Is there a gap in a qubit chain with the moves 001 ↔ 010 and 011 ↔ 110?

Each site of an infinite chain has the states |0⟩, |1⟩, and H = Σhᵢ, where hᵢ acts on 3 consecutive sites as P₁ + P₂ + P₃, with orthogonal projectors on
P₁: 3|001⟩ − 2|010⟩
P₂: 2|011⟩ − 3|110⟩
P₃: |100⟩
Bound Δ, the infimum of the positive spectrum over all finite defects and domain walls between zero-energy states.

All bounds are rounded outwards (lower ones down, upper ones up). The percentage width comes from the printed bounds, as does the percentage after “at least”, which is rounded down.

The moves conserve the count N(1). Up to period 3, the repeating patterns on which no term acts are 0 and 1.

Upper bounds. H maps a finite defect in such patterns only to other shapes and positions of it, and any positive level among these is at least Δ (z is the Bloch phase per step, tried at ±1). A search of hundreds of defects for low levels gave these examples:
- …000 1 000… only hops, in steps of 1. On it 13H = 26 − 6z − 6z⁻¹. At z = 1 this is 14/13.
- …111 0 111… only hops, in steps of 2. On it 13H = 13 − 6z − 6z⁻¹. At z = 1 this is 1/13.

On 4 sites, h₁+h₂ splits the strings on which it acts into connected classes:
0001 0010 0100: [[9,−6,0], [−6,13,−6], [0,−6,17]]/13, characteristic polynomial (x − 1)(169x² − 338x + 81), eigenvalues (13 − 2√22)/13, 1, (13 + 2√22)/13
0011 0101 0110 1100: [[13,−6,−6,0], [−6,4,0,0], [−6,0,13,−6], [0,0,−6,22]]/13, characteristic polynomial 2197x⁴ − 8788x³ + 10725x² − 3874x + 64, eigenvalues 0.0173, 0.609, 1.39, 1.98
0111 1101 (and 1 more with this spectrum): [[4,−6], [−6,9]]/13, eigenvalues 0, 1
1000: 1
1001 1010: [[22,−6], [−6,4]]/13, characteristic polynomial 13x² − 26x + 4, eigenvalues (13 − 3√13)/13, (13 + 3√13)/13

On 5 sites, h₁+h₂+h₃ has these lowest classes:
00001 00010 00100 01000: [[9,−6,0,0], [−6,13,−6,0], [0,−6,26,−6], [0,0,−6,17]]/13, characteristic polynomial (x − 1)(169x³ − 676x² + 721x − 162), eigenvalues 0.306, 1, 1.32, 2.37
00011 00101 00110 01001 01010 01100 11000: [[13,−6,−6,0,0,0,0], [−6,13,0,−6,0,0,0], [−6,0,22,0,−6,−6,0], [0,−6,0,26,−6,0,0], [0,0,−6,−6,8,0,0], [0,0,−6,0,0,26,−6], [0,0,0,0,0,−6,22]]/13, eigenvalues 0.179, 0.567, 1.07, 1.36, …
00111 01011 01101 01110 11001 11010: [[13,−6,−6,0,0,0], [−6,8,0,−6,0,0], [−6,0,13,0,−6,0], [0,−6,0,13,0,−6], [0,0,−6,0,31,−6], [0,0,0,−6,−6,13]]/13, characteristic polynomial (13x − 7)(13x − 19)(2197x⁴ − 10985x³ + 16263x² − 6955x + 128), eigenvalues 0.0193, 7/13, 0.704, 19/13, …
01111 11011 11110: [[4,−6,0], [−6,13,−6], [0,−6,9]]/13, eigenvalues 0, 7/13, 19/13
10000: 1
10001 10010 10100: [[22,−6,0], [−6,26,−6], [0,−6,17]]/13, eigenvalues 1, 20/13, 32/13
10011 10101 10110 11100: [[26,−6,−6,0], [−6,4,0,0], [−6,0,13,−6], [0,0,−6,22]]/13, characteristic polynomial (13x² − 26x + 4)(169x² − 507x + 266), eigenvalues (13 − 3√13)/13, (39 − √457)/26, (13 + 3√13)/13, (39 + √457)/26

A short certificate, checked exactly, is M = 0.17{h₁,h₂} + 0.5{h₂,h₃} + 0.33{h₃,h₄} + 0.38{h₁,h₃} + 0.62{h₂,h₄} + {h₁,h₄} + ΣᵢΣ_P aᵢ(P) Pᵢ ≥ 0, where h = ΣP:
projector | a₁, a₂, a₃, a₄ | 1 − Σa
P₁ | 0.15, 0.35, 0.3, 0.16 | 0.04
P₂ | 0.15, 0.3, 0.21, 0.3 | 0.04
P₃ | 0.25, 0.6, 0.05, 0.06 | 0.04
The anticommutators have total weight 1 at each distance up to 3, as in H², and farther terms commute and have products ≥ 0. So the translates of M add up to at most H² − 0.04H, and Δ ≥ 0.04.

Lower bounds. Let εₘ be the least nonzero level of m consecutive terms with open ends. Terms more than 2 apart commute, so their products are ≥ 0, and ‖h‖ ≤ 1. Squaring the block and adding its translates, as Knabe did, then gives Δ ≥ (mεₘ − 2²)/(m − 2), which no length below makes positive. More flexibly, a semidefinite program makes Σᵢⱼhᵢhⱼ/(m − |i − j|) − γΣhᵢ/m + Y⊗1 − 1⊗Y ≥ 0 on the block, where Y acts on the excited states of m − 1 terms, within each class of strings that they connect. Over all translates Y cancels and only distant products are missing, so H² ≥ γH and Δ ≥ γ.
m | largest matrix | εₘ ≥ | in the class of | unknowns in Y | γ | seconds
3 | 7 | 0.0192 | 00111 | 22 | 0.0769230 | 0.05
4 | 13 | 0.0203 | 001111 | – | not run | <0.01
5 | 24 | 0.0194 | 0011111 | – | not run | 0.01
6 | 46 | 0.0194 | 00111111 | – | not run | 0.02
7 | 86 | 0.0187 | 001111111 | – | not run | 0.04
8 | 166 | 0.0186 | 0011111111 | – | not run | 0.09
9 | 314 | 0.0183 | 00111111111 | – | not run | 0.3

What mattered at m = 3. Each version of that inequality is limited by a worst block state (uncertified), whose products at distance 0, 1, … add up to about the best γ, in units of its energy. With Y = 0 it has 51, 23, 26% of its energy on successive terms, whereas Y forces equal shares.
version | % of its energy in the leading parts of h | products by distance | γ
Y = 0 | P₃: 62, P₂: 21, P₁: 17 | 1.000, −0.590, −0.915 | none
full | P₂: 100 | 1.0000, ≈0, −0.9231 | 0.0769230

So 0.0769230 ≤ Δ ≤ 1/13, a width of under 0.001% of the upper bound. The level ε₉ ≤ 0.0184, with 18, 51, 18, 7, 4, 1, 1, <1, <1% of its energy on successive terms, lies at least 76% below Δ: the ends put it inside the bulk gap.